An organic radical with 12 nuclei, in a field

An electron spin 1/2 has H = 100 Sᶻ + Σ A S·I (model values, MHz) with 1 × ¹³C (I = 1/2, A = 10), 4 × ¹H (I = 1/2, A = 4), 4 × ¹⁹F (I = 1/2, A = 2) and 3 × ¹H (I = 1/2, A = −5). Bound the lowest energy E at M = Sᶻ + Σ Iᶻ = −7/2, −1/2 and 3/2.

Bounds are rounded outwards (lower ones down, upper ones up), and the pieces' minima and the coefficients in Hψ/ψ are rounded down. Gains and percentages come from the printed bounds.

A star of bonds has no sign problem, so by Perron–Frobenius each group's total spin K is maximal in the lowest state, K = (1/2, 2, 2, 3/2). Give each a piece A S·K + βSᶻ − μm, with m = Sᶻ + Kᶻ. These sum to H − μM if Σβ = 100 + 3μ, and then E ≥ μM + the sum of their minima. Their lower Breit–Rabi levels are −A/4 − μm − ½√(A²(K+½)² + 2Aβm + β²), or AK/2 ± β/2 − μm in the stretched states m = ±(K+½). With μ = 0, β = (49, 34, 17, 0) gives E ≥ −27.505 − 21.397 − 10.699 − 3.750 = −63.351 at every M.

Barta's bound is E ≥ min Hψ/ψ for any ψ > 0, with the off-diagonal elements made negative. View a group as 2K qubits with n up, and take ψ = Π zⁿ. To the diagonal energy, flip-flops add −Σ|A|z(2K − n)/2 with the electron up, and −Σ|A|n/(2z) with it down.

M = −7/2. The basis state Sᶻ = −1/2, Kᶻ = (1/2, 0, −2, −3/2) gives E ≤ −(100 + 10×1/2 − 2×2 + 5×3/2)/2 = −54.25. With μ = −2.1 the minima are:
  A = 10, β = 46.2, at m = 0: −2.5 − ½√(10² + 46.2²) ≥ −26.135
  A = 4, β = 47.4, at m = −1/2: −1 − 1.05 − ½√(10² − 189.6 + 47.4²) ≥ −25.273
  A = 2, β = 5.6, at m = −5/2 (stretched): 2 − 2.8 − 5.25 ≥ −6.050
  A = −5, β = −5.5, at m = −2 (stretched): −3.75 + 2.75 − 4.2 ≥ −5.200
So E ≥ −26.135 − 25.273 − 6.050 − 5.200 + 7.35 = −55.308. With z = (8.6, 6, 0.75, 0.52), Hψ/ψ is at least:
  electron up, Σn = 2: −52.65 + 48n₁ + 14n₂ + 1.75n₃ − 1.2n₄, least at (0, 0, 0, 2): −55.05
  electron down, Σn = 3: −45.25 − 5.582n₁ − 2.334n₂ − 2.334n₃ − 2.308n₄, least at (1, 2, 0, 0): −55.5
So E ≥ −55.5 by Barta. Diagonalizing 25 states certifies [−54.76028, −54.76027], with ⟨Kᶻ⟩ ≈ (0.49, −0.01, −1.99, −1.50).

M = −1/2. The basis state Sᶻ = −1/2, Kᶻ = (1/2, 2, −1, −3/2) gives E ≤ −(100 + 10×1/2 + 4×2 − 2×1 + 5×3/2)/2 = −59.25. With μ = −1.1 the minima are:
  A = 10, β = 47, at m = 0: −2.5 − ½√(10² + 47²) ≥ −26.527
  A = 4, β = 31, at m = 3/2: −1 + 1.65 − ½√(10² + 372 + 31²) ≥ −18.278
  A = 2, β = 22, at m = −3/2: −0.5 − 1.65 − ½√(5² − 132 + 22²) ≥ −11.859
  A = −5, β = −3.3, at m = −2 (stretched): −3.75 + 1.65 − 2.2 ≥ −4.300
So E ≥ −26.527 − 18.278 − 11.859 − 4.300 + 0.55 = −60.414. With z = (7, 7, 5, 1), Hψ/ψ is at least:
  electron up, Σn = 5: −73.25 + 40n₁ + 16n₂ + 6n₃, least at (0, 0, 2, 3): −61.25
  electron down, Σn = 6: −45.25 − 5.715n₁ − 2.286n₂ − 1.2n₃, least at (1, 4, 1, 0): −61.309
So E ≥ −61.309 by Barta. Diagonalizing 62 states certifies [−59.66460, −59.66459], with ⟨Kᶻ⟩ ≈ (0.50, 1.99, −0.99, −1.50).

M = 3/2. The basis state Sᶻ = −1/2, Kᶻ = (1/2, 2, 1, −3/2) gives E ≤ −(100 + 10×1/2 + 4×2 + 2×1 + 5×3/2)/2 = −61.25. With μ = −0.9 the minima are:
  A = 10, β = 46.88, at m = 0: −2.5 − ½√(10² + 46.88²) ≥ −26.468
  A = 4, β = 31.52, at m = 3/2: −1 + 1.35 − ½√(10² + 378.24 + 31.52²) ≥ −18.832
  A = 2, β = 21.79, at m = 3/2: −0.5 + 1.35 − ½√(5² + 130.74 + 21.79²) ≥ −11.706
  A = −5, β = −2.89, at m = −1: 1.25 − 0.9 − ½√(10² − 28.9 + 2.89²) ≥ −4.107
So E ≥ −26.468 − 18.832 − 11.706 − 4.107 − 1.35 = −62.463. With z = (7.68, 8.3, 17.6, 1), Hψ/ψ is at least:
  electron up, Σn = 7: −137.45 + 43.4n₁ + 18.6n₂ + 18.6n₃, least at (0, 4, 0, 3): −63.05
  electron down, Σn = 8: −45.25 − 5.652n₁ − 2.241n₂ − 1.057n₃, least at (1, 4, 3, 0): −63.037
So E ≥ −63.05 by Barta. Diagonalizing 54 states certifies [−61.66304, −61.66303], with ⟨Kᶻ⟩ ≈ (0.50, 1.99, 1.01, −1.50).

Each bound's distance from the upper end of E's enclosure, relative to that end's gain below the basis state. The last two bounds optimize a log ψ that is quadratic in the n's:
M | gain | pieces | Barta | quadratic, lower | quadratic, upper
−7/2 | 0.51027 | 107% | 145% | −54.784 (4.7%) | −54.75942 (0.17%)
−1/2 | 0.41459 | 181% | 397% | −59.742 (19%) | −59.66433 (0.063%)
3/2 | 0.41303 | 194% | 336% | −61.731 (16%) | −61.66281 (0.053%)